A band-filling lower bound for the infinite-U Hubbard model on the two-leg ladder at n = 1/3

Spin-½ electrons move on an infinite one-dimensional lattice with sites A and B in each cell, and the operators c are projected so that no site is doubly occupied. Each cell's bonds, with the far end's cell offset in brackets, are of two types:
  α (legs): A–A(1), B–B(1), with t = 1
  β (rungs): A–B, with t = 0.7
Each site has three bonds.

  H = −Σ_bonds t T_ij,

with T_ij = Σ_σ (c†_iσ c_jσ + h.c.) and n_i = n_i↑ + n_i↓. There are n = 1/3 electrons per site, or 2/3 per cell, and e is the ground-state energy per site. How well does Pauli's principle for the projected operators bound e?

Bounds are rounded outwards (lower ones down, upper ones up), and a tiny safety margin can shift even round values. Gaps and percentages come from the printed numbers.

All sites are equivalent, so a ground state averaged over lattice symmetries and spin rotations has ⟨n_iσ⟩ = 1/6. The projected operators obey {c_iσ, c†_jσ} = δ_ij (1 − n_i,−σ), so a level ε of the hopping matrix holds at most 5/6 of an electron of each spin. For any μ,
  e ≥ (1/3)μ + 2 avg f(ε), with f = min(0, τ) and τ = (5/6)(ε − μ),
where avg is the mean over the levels.

At wave number k the levels solve ε² + (4 cos k)ε + 1.51 + 2 cos 2k = 0. Let w sum the products of t over the walks of j steps from A to each site. By j:
    1: 1 on A(−1), A(1); 0.7 on B. Σw² = 2.49.
    2: 2.49 on A; 1.4 on B(−1), B(1); 1 on A(−2), A(2). Σw² = 12.1201.
    3: 4.543 on B; 4.47 on A(−1), A(1); 2.1 on B(−2), B(2); 1 on A(−3), A(3). Σw² = 71.420649.
    4: 12.1201 on A; 9.772 on B(−1), B(1); 6.94 on A(−2), A(2); 2.8 on B(−3), B(3); 1 on A(−4), A(4). Σw² ≈ 451.89.
The moment M_j = avg ε^j is (−1)^j w at the start, and M_2j = Σw². So M_2 = 2.49, M_4 = 12.1201, M_6 = 71.420649 and M_8 ≈ 451.89, and odd ones vanish. Numbers marked ≈ are rounded from exact fractions, which the later steps use.

A site's |t| add up to 2.7, so x = ε/2.7 lies in [−1, 1], and any polynomial p(x) ≤ f there gives a bound. It suffices that p ≤ 0 and p ≤ τ, which exact root isolation confirms. The mean of x^j is M_j/2.7^j, shown rounded where it is long.
  μ = −2.7: τ = (5/6)ε + 2.25, p = −0.001, and −0.9 + 2(−0.001) gives e ≥ −0.9020.
  μ = −1.7: τ = (5/6)ε + 17/12, p = −0.365x⁴ + 0.468x³ − 0.08x² − 0.045x − 0.004, and −17/30 + 2(−0.004 − 0.08 × 83/243 − 0.365 × 0.22806) gives e ≥ −0.7959.
  μ = −1.5: τ = (5/6)ε + 1.25, p = 0.742x⁶ − 0.156x⁵ − 1.373x⁴ + 0.727x³ + 0.142x² − 0.071x − 0.013, and −0.5 + 2(−0.013 + 0.142 × 83/243 − 1.373 × 0.22806 + 0.742 × 0.18435) gives e ≥ −0.7817.
For the last, with each entry rounded from its exact value:
ε | τ | f | p
−2.7 | −1.000 | −1.000 | −1.002
−2.025 | −0.438 | −0.438 | −0.452
−1.35 | 0.125 | 0 | −0.102
−0.675 | 0.688 | 0 | −0.003
0 | 1.250 | 0 | −0.013
0.675 | 1.813 | 0 | −0.016
1.35 | 2.375 | 0 | −0.001
2.025 | 2.938 | 0 | −0.019
2.7 | 3.500 | 0 | −0.002

Upper bounds come from trial states. Uncorrelated sites, filled at random, have energy 0. A Fermi sea with one fixed spin direction on each site (a net spin of 0.17 per site) gives e ≤ −0.5969. Matrix-product states of bond dimension 16, 40 and 100 give e ≤ −0.6471, −0.6526 and −0.6538. A gap is the distance from a lower bound to −0.6538, relative to the energy 0.6538 gained over the uncorrelated sites.

Higher degrees use longer walks:
highest degree allowed | μ | lower bound | gap | seconds
2 | −2.7 | −0.9020 | 38% | 0.2
4 | −1.7 | −0.7959 | 22% | 0.1
6 | −1.5 | −0.7817 | 20% | 0.1
8 | −1.6 | −0.7606 | 16% | 0.2
12 | −1.46 | −0.7515 | 15% | 0.2
16 | −1.45 | −0.7453 | 14% | 0.2
24 | −1.43 | −0.7418 | 13% | 0.3

Without the projection, the degree-24 bound on the free band is −0.7871, a gap of 20%. The table's last row closes 34% of that.

Anderson's bound instead spreads one cell of H − μN over equivalent terms of an operator h on the sites A0 B0 A1 B1 A2 B2, numbered from 1, and takes its lowest level over all particle numbers. Sites are named by position, so B1 is site B of cell 1. The best weights, at μ = −0.6, round to
  h = −2(T_13 + T_24 + T_35 + T_46)/4 − 0.1(T_12 + T_56)/2 − 0.6 T_34 + 1.2(n_3 + n_4)/2.
With 0, 1, 2, … electrons the lowest levels are about 0.00, −0.73, −1.113, −1.109, −1.06, −0.34, 1.20. The proved minimum gives e ≥ [−1.1131 − 0.6 × 2/3]/2 ≥ −0.7566.
Below, n varies, and new upper bounds are from mean-field states.
n | no projection | degree 24 | cluster | upper bound
1/8 | −0.3319 | −0.3311 | −0.3376 | −0.3125
1/4 | −0.6268 | −0.6123 | −0.6067 | −0.5065
1/3 | −0.7871 | −0.7418 | −0.7566 | −0.6538
1/2 | −1.0205 | −0.9000 | −0.7987 | −0.6760
3/4 | −1.2679 | −0.8125 | −0.5890 | −0.5065
7/8 | −1.3350 | −0.5346 | −0.3376 | −0.3125
The cluster beats the degree-24 bound at n = 1/4, 1/2, 3/4 and 7/8.

Result: −0.7418 ≤ e ≤ −0.6538, a gap of 13%. The lower bound comes from band filling at degree 24, by a separate certificate that is not shown. The best mean-field energy found, −0.5969, is too high by 0.0569 to 0.1449.